Interstitial ordering on the triangular lattice, with V₁, V₃, V₄ and V₅

The infinite triangular lattice consists of the integer points (x, y), with metric R² = x² + xy + y². Each site has an occupation n = 0 or 1, and H = Σ V nᵢnⱼ, counting each pair once, with couplings labelled by symmetry class. The particles model guest atoms in one gallery of a layered host, ignoring any lower symmetry of the host.

class | R² | example | pairs per site
1 | 1 | (0,0) to (1,0) | 3
3 | 4 | (0,0) to (2,0) | 3
4 | 7 | (0,0) to (2,1) | 6
5 | 9 | (0,0) to (3,0) | 3

Bound the least energy per site E₀ at each filling θ from 0 to 1/2, for (V₁, V₃, V₄, V₅) = (5, 1, 1, −1), (20, 6, −1, 2), (10, 5, 1, 3), (12, −3, −1, 1) and (6, 3, 3, 1).

With spatial averages θ = ⟨n⟩ and P = ⟨nᵢnⱼ⟩, the energy per site is E = 3V₁P₁ + 3V₃P₃ + 6V₄P₄ + 3V₅P₅. An inequality that holds in every state of a small cluster can be averaged over all the cluster's symmetry images. That makes it a linear constraint on these moments in any configuration, periodic or not. Below, a, b, c, … are the values on a cluster's sites, in order, and brackets give the classes of their pairs. Coexisting domains of two structures attain the chord between their points (θ, E). Kanamori's method proves a chord to be E₀ by writing E minus the chord as a sum of nonnegative terms.

For (5, 1, 1, −1), E = 15P₁ + 3P₃ + 6P₄ − 3P₅. A search of periodic cells suggests these structures, with moments (θ, P₁, P₃, P₄, P₅):
I: the empty lattice; (0, 0, 0, 0, 0); E = 0
II: particles only where x − y ≡ 0 mod 3 (3-site √3×√3 cell); (1/3, 0, 0, 0, 1/3); E = −1
III: vacancies only where x − y ≡ 0 mod 3 (3-site √3×√3 cell); (2/3, 1/3, 1/3, 1/3, 2/3); E = 6

On the straight row a (0,0), b (1,0), c (3,0) [ab in class 1; bc in 3; ac in 5], the integer N = a+b−c has ⟨N⟩ = θ and ⟨N²⟩ = 3θ + 2P₁ − 2P₃ − 2P₅, so N(N−1) ≥ 0 gives L₁ = θ + P₁ − P₃ − P₅ ≥ 0.
Chord I–II is exact, as E + 3θ = 3L₁ + 12P₁ + 6P₃ + 6P₄ ≥ 0.
On the equilateral triangle a (3,0), b (0,1), c (1,3) [all pairs in class 4], (a+b+c−1)(a+b+c−2) ≥ 0 gives L₂ = 1 − 3θ + 3P₄ ≥ 0.
On (0,0), (2,0), (0,2) [all pairs in class 3], (a+b+c−1)(a+b+c−2) ≥ 0 gives L₃ = 1 − 3θ + 3P₃ ≥ 0.
On (0,0), (1,0), (0,1) [all pairs in class 1], (a+b+c−1)(a+b+c−2) ≥ 0 gives L₄ = 1 − 3θ + 3P₁ ≥ 0.
Chord II–III is exact, as E − (21θ − 8) = 3L₁ + 2L₂ + 2L₃ + 4L₄ ≥ 0.

So at chemical potential μ the ground state has θ = 1/3 for −3 < μ < 21. A linear program at fixed θ also bounds E₀, starting from the range that the one-site moment leaves each term alone (Fréchet's inequalities). At the θ of II these already give E₀ ≥ −1, which it attains. The L add nothing there.

For (20, 6, −1, 2), E = 60P₁ + 18P₃ − 6P₄ + 6P₅. The candidates are:
I: θ = 0, E = 0
IV: particles only where 2x − y ≡ 0 mod 7 (7-site √7×√7 cell); (1/7, 0, 0, 1/14, 0); E = −3/7
V: particles only where x − y ≡ 0 mod 5 (5-site cell); (1/5, 0, 0, 1/15, 0); E = −2/5
VI: particles only where x − y ≡ 0, 3 mod 8 (8-site cell); (1/4, 0, 0, 1/24, 1/12); E = 1/4
II: θ = 1/3, E = 2
VII: particles only where x − y ≡ 0, 1 mod 4 (4-site cell); (1/2, 1/6, 1/6, 1/3, 1/6); E = 12

On (0,0), (2,1), (1,2) [bc in 1; ab, ac in 4], (b+c−a)(b+c−a−1) ≥ 0 gives L₅ = θ + P₁ − 2P₄ ≥ 0.
Chord I–IV is exact, as E + 3θ = 3L₅ + 57P₁ + 18P₃ + 6P₅ ≥ 0.
On a (0,0), b (1,0), c (2,0), d (0,1), e (1,1), f (2,1), g (0,2), k (1,2), l (2,2), add these lines, whose means follow the arrows:
  3(a + l) − (b + c + d + e + f + g + k) → −θ
  4(bd + be + de + ef + ek + fk) + bc + ce + cf + dg + eg + gk → 30P₁
  bk + cg + df → 3P₃
  −3(af + ak + bl + dl) → −12P₄
  bf + bg + cd + ck + dk + fg − 3(ae + el) → 0, in a further class 2, with R² = 3
Over 2⁹ states the least sum is −1, so L₆ = 1 − θ + 30P₁ + 3P₃ − 12P₄ ≥ 0.
Chord IV–V is exact, as E − ((1/2)θ − 1/2) = (1/2)L₆ + 45P₁ + (33/2)P₃ + 6P₅ ≥ 0.
On a (2,−2), b (0,0), c (1,0), d (2,0), e (0,1), f (1,1), g (−2,2), k (0,2), l (2,2), add:
  a + g + l − (b + c + d + e + f + k) → −3θ
  4(ce + cf + ef) + bc + be + cd + df + ek + fk → 18P₁
  bd + bk + dk → 3P₃
  −(ae + af + cg + cl + el + fg) → −6P₄
  bf + ck + de − (ac + eg + fl) → 0, in class 2
Over 2⁹ states the least sum is −1, so L₇ = 1 − 3θ + 18P₁ + 3P₃ − 6P₄ ≥ 0.
On a (0,0), b (1,0), c (2,0), d (3,0), e (0,1), f (1,1), g (2,1), k (0,2), l (1,2), m (0,3), add:
  f − 2(a + b + c + d + e + g + k + l + m) → −17θ
  ab + ae + bc + be + bf + cd + cf + cg + dg + ef + ek + fg + fk + fl + gl + kl + km + lm → 18P₁
  ac + ak + bd + bl + ck + dl + eg + em + gm → 9P₃
  ag + al + bm + cm + de + dk → 6P₄
  4(ad + am + dm) → 12P₅
  bg + bk + ce + cl + el + gk − 2(af + df + fm) → 0, in class 2
Over 2¹⁰ states the least sum is −3, so L₈ = 3 − 17θ + 18P₁ + 9P₃ + 6P₄ + 12P₅ ≥ 0.
Chord V–VI is exact, as E − (13θ − 3) = (3/2)L₇ + (1/2)L₈ + 24P₁ + 9P₃ ≥ 0.
On a (0,−2), b (−2,0), c (0,0), d (1,0), e (0,1) [cd, ce, de in 1; ab, ac, bc in 3; ad, be in 4; ae, bd in 5], N = a+b+c+d+e has ⟨N⟩ = 5θ and ⟨N²⟩ = 5θ + 6P₁ + 6P₃ + 4P₄ + 4P₅, so (N−1)(N−2) ≥ 0 gives L₉ = 1 − 5θ + 3P₁ + 3P₃ + 2P₄ + 2P₅ ≥ 0.
Chord VI–II is exact, as E − (21θ − 5) = 2L₇ + 3L₉ + 15P₁ + 3P₃ ≥ 0.
On the straight row a (−1,0), b (0,0), c (1,0), d (2,0) [ab, bc, cd in 1; ac, bd in 3; ad in 5], N = a+b+c+d has ⟨N⟩ = 4θ and ⟨N²⟩ = 4θ + 6P₁ + 4P₃ + 2P₅, so (N−1)(N−2) ≥ 0 gives L₁₀ = 1 − 4θ + 3P₁ + 2P₃ + P₅ ≥ 0.
On a (2,−1), b (0,0), c (1,0), d (2,0), e (0,1), f (1,2) [ac, ad, bc, be, cd, ce in 1; ab, de, df, ef in 2; ae, bd, cf in 3; af, bf in 4], N = a+b+c+d+e−f has ⟨N⟩ = 4θ and ⟨N²⟩ = 6θ + 12P₁ + 2P₃ − 4P₄, so (N−1)(N−2) ≥ 0 gives L₁₁ = 1 − 3θ + 6P₁ + P₃ − 2P₄ ≥ 0.
Chord II–VII is exact, as E − (60θ − 18) = L₃ + 8L₄ + 6L₁₀ + 3L₁₁ ≥ 0.
So θ = 1/7 for −3 < μ < 1/2, θ = 1/5 for 1/2 < μ < 13, θ = 1/4 for 13 < μ < 21 and θ = 1/3 for 21 < μ < 60. At θ = 1/2 the linear program's bound, with Fréchet's inequalities always kept, drops from 12 to 23/2 without L₃, 94/9 without L₄ and 11 without L₁₀. No other single L matters there.

For (10, 5, 1, 3), E = 30P₁ + 15P₃ + 6P₄ + 9P₅. The candidates are:
I: θ = 0, E = 0
VIII: particles only where x − y ≡ 0 mod 7 (7-site cell); (1/7, 0, 0, 0, 0); E = 0
V: θ = 1/5, E = 2/5
VI: θ = 1/4, E = 1
II: θ = 1/3, E = 3
IX: particles only where x − y ≡ 0, 1, 4 mod 7 (7-site cell); (3/7, 2/21, 2/21, 1/7, 5/21); E = 51/7
VII: θ = 1/2, E = 11

Chord I–VIII is exact, as E = 30P₁ + 15P₃ + 6P₄ + 9P₅ ≥ 0.
On the sites of L₈, add:
  2f − (a + b + c + d + e + g + k + l + m) → −7θ
  ab + ae + bc + be + cd + cg + dg + ek + gl + kl + km + lm → 12P₁
  ac + ak + bd + bl + ck + dl + eg + em + gm → 9P₃
  ag + al + bm + cm + de + dk → 6P₄
  3(ad + am + dm) → 9P₅
  bg + bk + ce + cl + el + gk − 2(af + df + fm) → 0, in class 2
Over 2¹⁰ states the least sum is −1, so L₁₂ = 1 − 7θ + 12P₁ + 9P₃ + 6P₄ + 9P₅ ≥ 0.
Chord VIII–V is exact, as E − (7θ − 1) = L₁₂ + 18P₁ + 6P₃ ≥ 0.
On the sites of L₈, add:
  2f − 2(b + c + e + g + k + l) − 3(a + d + m) → −19θ
  2(ab + ae + cd + dg + km + lm) + bc + be + cg + ek + gl + kl → 18P₁
  2(ac + ak + bd + dl + em + gm) + bl + ck + eg → 15P₃
  2(ag + al + bm + cm + de + dk) → 12P₄
  5(ad + am + dm) → 15P₅
  bg + bk + ce + cl + el + gk − 2(af + df + fm) → 0, in class 2
Over 2¹⁰ states the least sum is −3, so L₁₃ = 3 − 19θ + 18P₁ + 15P₃ + 12P₄ + 15P₅ ≥ 0.
Chord V–VI is exact, as E − (12θ − 2) = (1/5)L₇ + (3/5)L₁₃ + (78/5)P₁ + (27/5)P₃ ≥ 0.
Chord VI–II is exact, as E − (24θ − 5) = (1/2)L₇ + (9/2)L₉ + (15/2)P₁ ≥ 0.
On a (1,0), b (3,0), c (0,1), d (3,1), e (0,3), f (1,3) [ac, bd, ef in 1; ab, ce, df in 3; ad, ae, bc, bf, cf, de in 4; af, be, cd in 5], N = a+b+c+d+e+f has ⟨N⟩ = 6θ and ⟨N²⟩ = 6θ + 6P₁ + 6P₃ + 12P₄ + 6P₅, so (N−2)(N−3) ≥ 0 gives L₁₄ = 1 − 4θ + P₁ + P₃ + 2P₄ + P₅ ≥ 0.
Chord II–IX is exact, as E − (45θ − 12) = 3L₄ + 6L₁₀ + 3L₁₄ ≥ 0.
On the sites of L₈, add:
  f − 8(a + b + c + d + e + g + k + l + m) → −71θ
  2(ab + ae + bc + be + bf + cd + cf + cg + dg + ef + ek + fg + fk + fl + gl + kl + km + lm) → 36P₁
  2(ac + ak + bd + bl + ck + dl + eg + em + gm) → 18P₃
  2(ag + al + bm + cm + de + dk) → 12P₄
  5(ad + am + dm) → 15P₅
  2(bg + bk + ce + cl + el + gk) − 4(af + df + fm) → 0, in class 2
Over 2¹⁰ states the least sum is −20, so L₁₅ = 20 − 71θ + 36P₁ + 18P₃ + 12P₄ + 15P₅ ≥ 0.
Chord IX–VII is exact, as E − (52θ − 15) = L₃ + (5/2)L₄ + (3/2)L₁₀ + (1/2)L₁₅ ≥ 0.
So θ = 1/7 for 0 < μ < 7, θ = 1/5 for 7 < μ < 12, θ = 1/4 for 12 < μ < 24, θ = 1/3 for 24 < μ < 45 and θ = 3/7 for 45 < μ < 52. At θ = 1/2 the linear program's bound drops from 11 to 21/2 without L₃, 161/15 without L₄ and 21/2 without L₁₅. No other single L matters there.

For (12, −3, −1, 1), E = 36P₁ − 9P₃ − 6P₄ + 3P₅. The candidates are:
I: θ = 0, E = 0
X: particles only at (0,0), with periods (2,0), (0,2) (4-site 2×2 cell); (1/4, 0, 1/4, 0, 0); E = −9/4
XI: particles only where y ≡ 0 mod 2 (2-site cell); (1/2, 1/6, 1/2, 1/6, 1/6); E = 1

On (0,0), (3,0), (0,2) [ac in 3; bc in 4; ab in 5], (a+b−c)(a+b−c−1) ≥ 0 gives L₁₆ = θ − P₃ − P₄ + P₅ ≥ 0.
Chord I–X is exact, as E + 9θ = 3L₁ + 6L₁₆ + 33P₁ ≥ 0.
On a (0,0), b (1,0), c (2,0), d (3,0), e (0,1), f (1,1), g (2,1), add:
  −(e + g) − 3(b + c) − 4f → −12θ
  4(bf + cf) + 3(be + cg) + 2(ae + bc + dg + ef + fg) + ab + cd → 26P₁
  −(ac + bd) − 2eg → −4P₃
  −(ag + de) → −2P₄
Over 2⁷ states the least sum is −4, so L₁₇ = 2 − 6θ + 13P₁ − 2P₃ − P₄ ≥ 0.
Chord X–XI is exact, as E − (13θ − 11/2) = (1/4)L₁ + (13/4)L₁₆ + (11/4)L₁₇ ≥ 0.
So θ = 1/4 for −9 < μ < 13. At θ = 1/2 the linear program's bound drops from 1 to 24/25 without L₁ and −3/50 without L₁₆. No other single L matters there.

For (6, 3, 3, 1), E = 18P₁ + 9P₃ + 18P₄ + 3P₅. The candidates are:
I: θ = 0, E = 0
VIII: θ = 1/7, E = 0
XII: particles only where x − y ≡ 0, 3 mod 10 (10-site cell); (1/5, 0, 0, 0, 1/15); E = 1/5
II: θ = 1/3, E = 1
XIII: particles only where x − y ≡ 0, 1, 3, 6 mod 8 (8-site cell); (1/2, 1/6, 1/6, 1/6, 1/3); E = 17/2

Chord I–VIII is exact, as E = 18P₁ + 9P₃ + 18P₄ + 3P₅ ≥ 0.
On a (3,−2), b (0,0), c (1,0), d (3,0), e (4,0), f (0,1), g (1,1), k (2,1), l (3,1), m (1,2), o (−2,3), p (0,3), r (1,3), s (3,3), t (0,4), add:
  −(a + b + e + g + k + m + o + s + t) − 2(c + d + f + l + p + r) → −21θ
  2(cf + dl + pr) + bc + bf + cg + de + dk + el + fg + kl + mp + mr + pt + rt → 18P₁
  2(cd + fp + lr) + ac + ad + cm + dm + fk + fo + gl + gr + kp + ls + op + rs → 18P₃
  ab + ae + ag + ak + bk + bm + bo + cl + cp + df + dr + eg + em + es + fr + go + gt + ks + kt + lp + mo + ms + ot + st → 24P₄
  2(cr + dp + fl) + af + al + bd + bp + ce + co + ds + er + ft + lt + or + ps → 18P₅
Over 2¹⁵ states the least sum is −3, so L₁₈ = 1 − 7θ + 6P₁ + 6P₃ + 8P₄ + 6P₅ ≥ 0.
Chord VIII–XII is exact, as E − ((7/2)θ − 1/2) = (1/2)L₁₈ + 15P₁ + 6P₃ + 14P₄ ≥ 0.
On the sites of L₁₄, N = a+b+c+d+e+f has ⟨N⟩ = 6θ and ⟨N²⟩ = 6θ + 6P₁ + 6P₃ + 12P₄ + 6P₅, so (N−1)(N−2) ≥ 0 gives L₁₉ = 1 − 6θ + 3P₁ + 3P₃ + 6P₄ + 3P₅ ≥ 0.
Chord XII–II is exact, as E − (6θ − 1) = L₁₉ + 15P₁ + 6P₃ + 12P₄ ≥ 0.
Chord II–XIII is exact, as E − (45θ − 14) = 4L₂ + 2L₃ + 5L₄ + 3L₁₄ ≥ 0.
So θ = 1/7 for 0 < μ < 7/2, θ = 1/5 for 7/2 < μ < 6 and θ = 1/3 for 6 < μ < 45.

The searches whose results were kept took 2 s.